The hyperfine ground state of a donor with 17 nuclei

A spin 1/2, S₁, has H = Σ A S₁·I (model values, MHz) with 1 × ⁷⁵As (I = 3/2, A = 60), 4 × ²⁹Si (I = 1/2, A = 24) and 12 × ²⁹Si (I = 1/2, A = 5). Bound the lowest energy E₀.

Bounds are rounded outwards (lower ones down, upper ones up), term by term in the sums for δ. Errors come from the printed bounds.

E₀ is at least the sum of the minima of H's parts, and for spins a ≤ b a dot product lies between −a(b+1) and ab. Nucleus by nucleus, E₀ ≥ −60×(1/2)×(3/2 + 1) − 4×24×(1/2)×(1/2 + 1) − 12×5×(1/2)×(1/2 + 1) = −192.

Call the groups' total spins S₂ to S₄. A star of bonds has no sign problem, so by Perron–Frobenius the ground state has each at its largest size, K = 3/2 for S₂, 4×1/2 = 2 for S₃ and 12×1/2 = 6 for S₄. Lieb–Mattis gives its total spin, S = |3/2 + 2 + 6 − 1/2| = 9. The collinear state gives E₀ ≤ −(1/2)×(60×3/2 + 24×2 + 5×6) = −84, and group by group E₀ ≥ −60×(1/2)×(3/2 + 1) − 24×(1/2)×(2 + 1) − 5×(1/2)×(6 + 1) = −128.5.

Slice the couplings into nested layers, each with one coupling to a sum of spins S(…):
  36 S₁·S₂ ≥ −36×(1/2)×(3/2 + 1) = −45
  19 S₁·S(2,3) ≥ −19×(1/2)×(7/2 + 1) = −42.75
  5 S₁·S(2,3,4) ≥ −5×(1/2)×(19/2 + 1) = −26.25
So E₀ ≥ −114.

For spin 1/2 and A > 0 the ground state has every group up and the central spin down, mixed with single flip-flops. Its energy is −ΣAK/2 − δ, where the secular equation reads δ = Σ A²K/(2ΣAK + 2δ − A). Here 2ΣAK = 336 and A²K = 60²×3/2 = 5400, 24²×2 = 1152, 5²×6 = 150. The right side falls with δ, so upper and lower bounds alternate, starting from half the largest A:
  δ ≤ 30 gives δ ≥ 5400/336 + 1152/372 + 150/391 ≥ 16.07 + 3.09 + 0.38 = 19.54
  δ ≥ 19.54 gives δ ≤ 5400/315.08 + 1152/351.08 + 150/370.08 ≤ 17.14 + 3.29 + 0.41 = 20.84
  δ ≤ 20.84 gives δ ≥ 5400/317.68 + 1152/353.68 + 150/372.68 ≥ 16.998 + 3.257 + 0.402 = 20.657
  δ ≥ 20.657 gives δ ≤ 5400/317.314 + 1152/353.314 + 150/372.314 ≤ 17.018 + 3.261 + 0.403 = 20.682
So E₀ ≥ −(336/4 + 20.682) = −104.682, and E₀ ≤ −104.657.

From above, couple spins of sizes a and b to c (a ⊗ b → c), step by step. In a coupled state Sᵢ acts as gᵢS(X) (projection theorem), with g = 1 at first. Joining X to Y adds the energy G times the product S(X)·S(Y), where G = Σ A gᵢgⱼ over the bonds between them:
  Align S(2,3) to 7/2: g = 3/7 for spin 3/2 and 4/7 for spin 2.
  S₁ with S(2,3), 1/2 ⊗ 7/2 → 3: product (12 − 0.75 − 15.75)/2 = −2.25, G = 60×(3/7) + 24×(4/7) = 276/7, energy −621/7; g scales by (0.75 − 2.25)/12 = −1/8 and 9/8.
  S(1,2,3) with S₄, 3 ⊗ 6 → 9: product (90 − 12 − 42)/2 = 18, G = 5×(−1/8) = −0.625, energy −11.25.
So E₀ ≤ −621/7 − 11.25 = −2799/28, with S = 9.

Diagonalizing 4 states certifies −104.6786 ≤ E₀ ≤ −104.6785 MHz. Measured from the upper end, and relative to the 20.6785 that it gains below the collinear state, the errors are 422% for nuclei, 115% for groups, 45% for layers, 0.017% for δ's lower bound on E₀ and 23% for the coupled state. At total Sᶻ = 9, ⟨Sᶻ⟩ ≈ −0.387 for S₁, 1.405 for S₂, 1.984 for S₃ and 5.998 for S₄.